Combining N-representability conditions on a budget: 6 electrons in 6 orbitals of the cation [C+]#CN with its C1–C2 bond stretched to 2.05 Å

The cation C₂H₂N⁺ (SMILES [C+]#CN, with its heavy atoms numbered from the left), with its C1–C2 bond stretched from 1.24 to 2.05 Å. Its heavy atoms lie in the xy plane. We keep 6 electrons in 6 localized RHF/cc-pVDZ orbitals, and freeze the other 14. Filled in the mean field: 1 = sp(C2), 2 = s(C1), 3 = πz(C1–C2). Empty: 4 = πz*(C1–C2), 5 = p(C1), 6 = p′(C1).

H = Σ h_pq E_pq + ½ Σ (pq|rs)(E_pq E_rs − δ_qr E_ps), where E_pq = a_p†a_q + b_p†b_q, and a and b annihilate up and down electrons. Our bounds are for this finite model, defined by these rounded integrals, with h_pq = h_qp, (pq|rs) = (qp|rs) = (rs|pq) and all others zero. Repulsion integrals under 2 were replaced by their mean field. All energies are in millihartree.
h11 = −2784, h22 = −3009, h33 = −2554, h44 = −2267, h55 = −2674, h66 = −2686, h12 = −137, h16 = 108, h25 = 2, h26 = 150, h34 = −153
(11|11) = 631, (11|22) = 306, (11|33) = 345, (11|44) = 502, (11|55) = 301, (11|66) = 375, (22|22) = 594, (22|33) = 487, (22|44) = 310, (22|55) = 580, (22|66) = 567, (33|33) = 453, (33|44) = 347, (33|55) = 465, (33|66) = 471, (44|44) = 503, (44|55) = 302, (44|66) = 347, (55|55) = 613, (55|66) = 542, (66|66) = 600
(12|12) = 11, (13|13) = 24, (14|14) = 70, (15|15) = 3, (16|16) = 62, (23|23) = 90, (24|24) = 26, (25|25) = 120, (26|26) = 108, (34|34) = 106, (35|35) = 23, (36|36) = 24, (45|45) = 7, (46|46) = 15, (56|56) = 31
(11|12) = 12, (11|16) = 95, (11|26) = −65, (11|34) = −92, (22|12) = 4, (22|16) = −81, (22|25) = −2, (22|26) = 9, (22|34) = 133, (33|12) = 9, (33|16) = −39, (33|26) = −23, (33|34) = 82, (44|16) = 65, (44|25) = −2, (44|26) = −37, (44|34) = −79, (55|12) = 7, (55|16) = −75, (55|25) = 2, (55|26) = −9, (55|34) = 122, (66|12) = 12, (66|16) = −67, (66|26) = −20, (66|34) = 97
(12|16) = −6, (12|26) = −31, (13|14) = −36, (13|23) = 8, (13|24) = 5, (13|36) = −5, (13|46) = −16, (14|23) = −8, (14|24) = −8, (14|36) = −9, (14|46) = 24, (15|25) = 2, (15|56) = −9, (16|26) = −5, (16|34) = −65, (23|24) = 47, (23|36) = −10, (23|46) = −4, (24|36) = −3, (24|46) = −3, (25|56) = −9, (26|34) = 15, (35|45) = 12, (36|46) = 9

What is the best lower bound on the energy E of the lowest singlet that we can find, if the conditions that we add to P, Q and G may cost 600 in all? The variational 2-RDM (two-electron reduced density matrix) lower bound, or bootstrap, is a semidefinite program. Its unknowns are the one- and two-body moments (expectation values), and it minimizes ⟨H⟩ under conditions that the true state meets. The moments that it finds, the minimizer, need not be those of any state. They can be taken real, and averaged over spin rotations and the changes of orbitals' signs that leave H unchanged. We start with the sum rules ⟨N⟩ = 6, ⟨E_pq N⟩ = 6⟨E_pq⟩ and ⟨S²⟩ = 0, and with ⟨O†O⟩ ≥ 0 for every O that removes two electrons (the P condition), adds two (Q) or moves one (G).

For orbital 1, say, α1 = a1†a1, β1 = b1†b1, α1′ = 1 − α1, n1 = E11, m1 = 2 − n1, S1 is its spin, and z1, s1 and d1 project on zero, single and double occupation. A configuration lists the number of electrons in each orbital. The upper bound comes from a trial state, here the lowest singlet eigenvector, at −10820.145. Its main configurations, with their weights rounded down, are 222000 72.0%, 221100 7.9%, 121101 7.4%, 220200 4.7%, 122001 2.5%, 202020 1.7%. Numbers are computed in floating point unless they are called proved. Proved bounds are rounded outwards. Unproved energies and gains can be off by 1 in their last digit, as we round them so that they add up. Working uses the printed numbers, an expectation value given without working uses the unrounded moments, and a 0 may be a small number rounded.

P, Q and G give −10840.782, which leaves a gap of 20.637. We show a few of the moments, rounded, in units of 10⁻³. We mostly pick ones that differ a lot from the trial state's, or that a test below depends on.
moment | meaning | trial state | minimizer
n5 | electrons in p(C1) | 51 | 221
z2 | s(C1) empty | 31 | 42
m1n4 | holes in sp(C2) times electrons in πz*(C1–C2) | 108 | 166
m2n6 | holes in s(C1) times electrons in p′(C1) | 40 | 107
m3n4 | holes in πz(C1–C2) times electrons in πz*(C1–C2) | 384 | 501
m3n5 | holes in πz(C1–C2) times electrons in p(C1) | 20 | 325
E43 | an electron from πz(C1–C2) to πz*(C1–C2) | −297 | −307
Against the trial state, the minimizer changes the terms of H that move no electrons by +7.52. Among the others, it saves most on moving an electron from πz(C1–C2) to πz*(C1–C2) (−11.90), then two electrons from sp(C2) and πz(C1–C2) to πz*(C1–C2) and p′(C1) (−8.34), then a pair from s(C1) to p′(C1) (−7.43).
With K = n4 + n5 + n6 electrons excited, ⟨K(K − 1)⟩/⟨K⟩ would be 1 for double excitations alone. It is 0.94 in the trial state and 1.44 in the minimizer, whose excitations come in larger bunches.

Erdahl's T1 condition is ⟨O†O + OO†⟩ ≥ 0 for any sum O of products of three annihilators. The three-body terms cancel. T2 is like T1, but for products of a creator followed by two annihilators. The negative eigenvalues of the whole T1 matrix, over spin orbitals, add up to −688 in those units, with most weight on products of the orbitals 256 (18%), 134 (14%), 235 (7%) and 146 (6%). Those of T2 add up to −2751, led by 6†34 (6%), 3†16 (4%), 3†26 (4%) and 1†25 (3%).

To find the numbered tests, we scan thousands of simple inequalities at the minimizer, and pick a few that it breaks, favouring short ones with a large estimated gain.

(1) X = β5 + α6 − α2′ takes integer values, so X(X − 1) ≥ 0.
⟨½X(X − 1)⟩ = ⟨α2′ − α2′β5 − α2′α6 + β5α6⟩ = 47 − 40 − 26 + 6 = −13, which is impossible. The trial state gives 0.7.

(2) This tests the amplitude for moving an electron from πz(C1–C2) to πz*(C1–C2) with the T1 operators u = a1a3b4 and v = a1a4b4, writing (u,v) for ⟨u†v + vu†⟩.
(u,u) = ⟨α1α3β4 + α1′α3′β4′⟩ = ⟨β4 + α1′α3′ − α1′β4 − α3′β4⟩ = 160 + 26 − 50 − 93 = 43
(v,v) = ⟨α1α4β4 + α1′α4′β4′⟩ = ⟨α1′ − α1′α4 − α1′β4 + α4β4⟩ = 73 − 33 − 50 + 65 = 55
(u,v) = ⟨−a4†a3α1′ + a4†a3β4⟩ = −(−11) + 59 = 70
For O = u − v, (O,O) = 43 + 55 − 2(70) = −42, which is impossible. The trial state gives 6.1.

(3) X = α3′ + β6 − α4 takes integer values, so X(X − 1) ≥ 0.
⟨½X(X − 1)⟩ = ⟨α4 − α3′α4 + α3′β6 − α4β6⟩ = 160 − 157 + 36 − 54 = −15, which is impossible. The trial state gives 5.9.

(4) The spin of s(C1) can't pair fully with sp(C2) and πz*(C1–C2) at once. They have spin j ≤ 1, and its product with a spin ½ is at least −(j + 1)/2. So S2·(S1 + S4) ≥ −s2.
⟨s2 + S1·S2 + S2·S4⟩ = 9 + (−6) + (−10) = −7, which is impossible. The trial state gives 4.8.

T2′ extends T2 by letting each of its two squares add its own single annihilators, on any of the same orbitals, to O. Braces limit O to some orbitals. Three sets in braces give the orbitals for each of O's three factors. We can ask that a few orbitals have a positive reduced density matrix, with only the electron numbers and spins that the other orbitals can complete. Its higher moments are new unknowns, shared with any other condition on those orbitals.
A condition's cost is its number of Lagrange multipliers: one for an equation or inequality, and r(r + 1)/2 for each spin block with r rows, which makes 2034 for P, Q and G. Its least eigenvalue is that of its matrix at the current minimizer, in the moments' units, with a row for each distinct product of operators. Its gain is the rise in the bound when we add it and solve again. A density matrix has a row for each allowed state. Higher moments are chosen to make the least eigenvalue as large as possible, even where kept conditions share them.
These are the candidates, each tried on its own. Some come from the tests. The others are of types drawn at random, with any orbitals picked from many choices for a large estimated gain, at this minimizer or at the one with another candidate added.
condition | cost | least eigenvalue | gain
(a) (1) alone | 1 | – | 0.573
(b) T1 on {3,4,5} | 37 | −13 | 0.086
(c) T1 on {3,4}{4,6}{1,3,4} | 101 | −32 | 4.769
(d) density matrix of {1,2,4} | 105 | −0.49 | 0.868
(e) density matrix of {1,2,6} | 105 | −1.2 | 2.984
(f) T2′ on {2,6}†{2}{3,4} | 146 | −11 | 0.878
(g) T2 on {3,4}†{1,2,6}{1,2,6} | 192 | −22 | 2.383
(h) T1 on {1,3,4,6} | 220 | −33 | 6.264

Do the gains add? We try some pairs.
conditions | cost | sum of their gains | gain together
(a) and (d) | 106 | 1.441 | 1.577
(b) and (d) | 142 | 0.954 | 0.904
(b) and (g) | 229 | 2.469 | 2.422
(b) and (h) | 257 | 6.350 | 6.630
(c) and (d) | 206 | 5.637 | 5.787
(c) and (h) | 321 | 11.033 | 6.264
(d) and (e) | 210 | 3.852 | 3.786
(d) and (g) | 297 | 3.251 | 2.859
(d) and (h) | 325 | 7.132 | 7.134
(e) and (h) | 325 | 9.248 | 9.021
(f) and (g) | 338 | 3.261 | 2.921
(f) and (h) | 366 | 7.142 | 7.205
Of these pairs, (c) and (h) overlap most, by 4.769. (b) and (h) help each other most, by 0.280.

These are all the combinations that fit the budget and leave no room for another candidate.
conditions | cost | sum of their gains | gain together
(a), (b), (c), (d), (e) and (f) | 495 | 10.158 | 9.738
(a), (b), (c), (d), (e) and (g) | 541 | 11.663 | 9.385
(a), (b), (c), (d), (e) and (h) | 569 | 15.544 | 9.939
(a), (b), (c), (d), (f) and (g) | 582 | 9.557 | 7.858
(a), (b), (c), (e), (f) and (g) | 582 | 11.673 | 9.038
(a), (b), (c), (f) and (h) | 505 | 12.570 | 7.602
(a), (b), (c), (g) and (h) | 551 | 14.075 | 7.436
(a), (b), (d), (e), (f) and (g) | 586 | 7.772 | 5.579
(a), (b), (d), (f) and (h) | 509 | 8.669 | 8.594
(a), (b), (d), (g) and (h) | 555 | 10.174 | 8.220
(a), (b), (e), (f) and (h) | 509 | 10.785 | 9.869
(a), (b), (e), (g) and (h) | 555 | 12.290 | 9.388
(a), (b), (f), (g) and (h) | 596 | 10.184 | 8.000
(a), (c), (d), (f) and (h) | 573 | 13.352 | 8.287
(a), (c), (e), (f) and (h) | 573 | 15.468 | 9.836
(a), (d), (e), (f) and (h) | 577 | 11.567 | 10.666
We keep (a), (d), (e), (f) and (h). Adding up the separate gains would have chosen (a), (b), (c), (d), (e) and (h), and lost 0.727.

The gap is now 9.971. What is still wrong with the minimizer? The unit is now 10⁻⁴.
moment | meaning | trial state | minimizer
d5 | p(C1) doubly occupied | 256 | 412
m2n6 | holes in s(C1) times electrons in p′(C1) | 395 | 782
m3n5 | holes in πz(C1–C2) times electrons in p(C1) | 197 | 1622
S3·S5 | spin correlation of πz(C1–C2) and p(C1) | 0 | −235
E61E43 | electrons from sp(C2) to p′(C1) and from πz(C1–C2) to πz*(C1–C2) | 3990 | 4479
Against the trial state, the minimizer changes the terms of H that move no electrons by +13.33. Among the others, it saves most on moving two electrons from sp(C2) and πz(C1–C2) to πz*(C1–C2) and p′(C1) (−5.83), then an electron from πz(C1–C2) to πz*(C1–C2) (−5.68), then a pair from s(C1) to p′(C1) (−3.94).
⟨K(K − 1)⟩/⟨K⟩ is 1.22, against 0.94 in the trial state.

The negative eigenvalues of T1 add up to −2759, led by 126 (11%), 235 (8%), 256 (8%) and 345 (7%). Those of T2 add up to −13175, led by 4†34 (3%), 5†35 (3%), 6†34 (3%) and 3†16 (3%).

(5) This tests the amplitude for moving an electron from πz(C1–C2) to πz*(C1–C2) with the T2 operators u = b5†a3a5 and v = b5†a4a5.
(u,u) = ⟨α3α5β5′ + α3′α5′β5⟩ = ⟨α5 − α3′α5 + α3′β5 − α5β5⟩ = 582 − 484 + 327 − 412 = 13
(v,v) = ⟨α4α5β5′ + α4′α5′β5⟩ = ⟨β5 + α4α5 − α4β5 − α5β5⟩ = 582 + 131 − 189 − 412 = 112
(u,v) = ⟨a4†a3α5 − a4†a3β5⟩ = 15 − (−151) = 166
For O = 3u − 2v, (O,O) = 9(13) + 4(112) − 12(166) = −1427, which is impossible. The trial state gives 1.4.

(6) This tests the amplitude for moving two electrons from πz(C1–C2) and πz*(C1–C2) to sp(C2) and p′(C1) with the T1 operators u = a1a2a6, v = a2a3a4 and w = a3a4a6.
(u,u) = ⟨α1α2α6 + α1′α2′α6′⟩ = ⟨α6 + α1′α2′ − α1′α6 − α2′α6⟩ = 801 + 60 − 637 − 206 = 18
(v,v) = ⟨α2α3α4 + α2′α3′α4′⟩ = ⟨α4 + α2′α3′ − α2′α4 − α3′α4⟩ = 1510 + 196 − 181 − 1385 = 140
(w,w) = ⟨α3α4α6 + α3′α4′α6′⟩ = ⟨α3′ − α3′α4 − α3′α6 + α4α6⟩ = 1755 − 1385 − 253 + 187 = 304
(u,v) = ⟨−a1†a6†a4a3⟩ = −87
(u,w) = ⟨a3†a4†a2a1⟩ = −105
(v,w) = ⟨−a6†a2α3′ + a6†a2α4⟩ = −67 + 110 = 43
For O = 4u + 2v + w, (O,O) = 16(18) + 4(140) + 304 + 16(−87) + 8(−105) + 4(43) = −908, which is impossible. The trial state gives 340.

Leaving out each addition in turn would lose 0.112, 0.830, 2.379, 0.784 and 5.503. For comparison, P, Q and G would leave 7.466 with all of T1 at a cost of 2695, or 1.738 with all of T2′ at a cost of 30201.

For the conditions that we kept, the Lagrange multipliers write H as a constant plus terms with nonnegative expectation values (a sum-of-squares certificate, too long to print). Rounding them and the trial state, checking in exact arithmetic and rounding the result outwards proves −10830.117 ≤ E ≤ −10820.144.
Evaluating the certificate in the trial state shows where the remaining gap is, rounded so as to add up: 0.406 in P, 1.805 in Q, 5.093 in G, 0.034 in (1), 0.354 in the density matrix of {1,2,4}, 0.798 in the density matrix of {1,2,6}, 0.331 in T2′ on {2,6}†{2}{3,4} and 1.150 in T1 on {1,3,4,6}.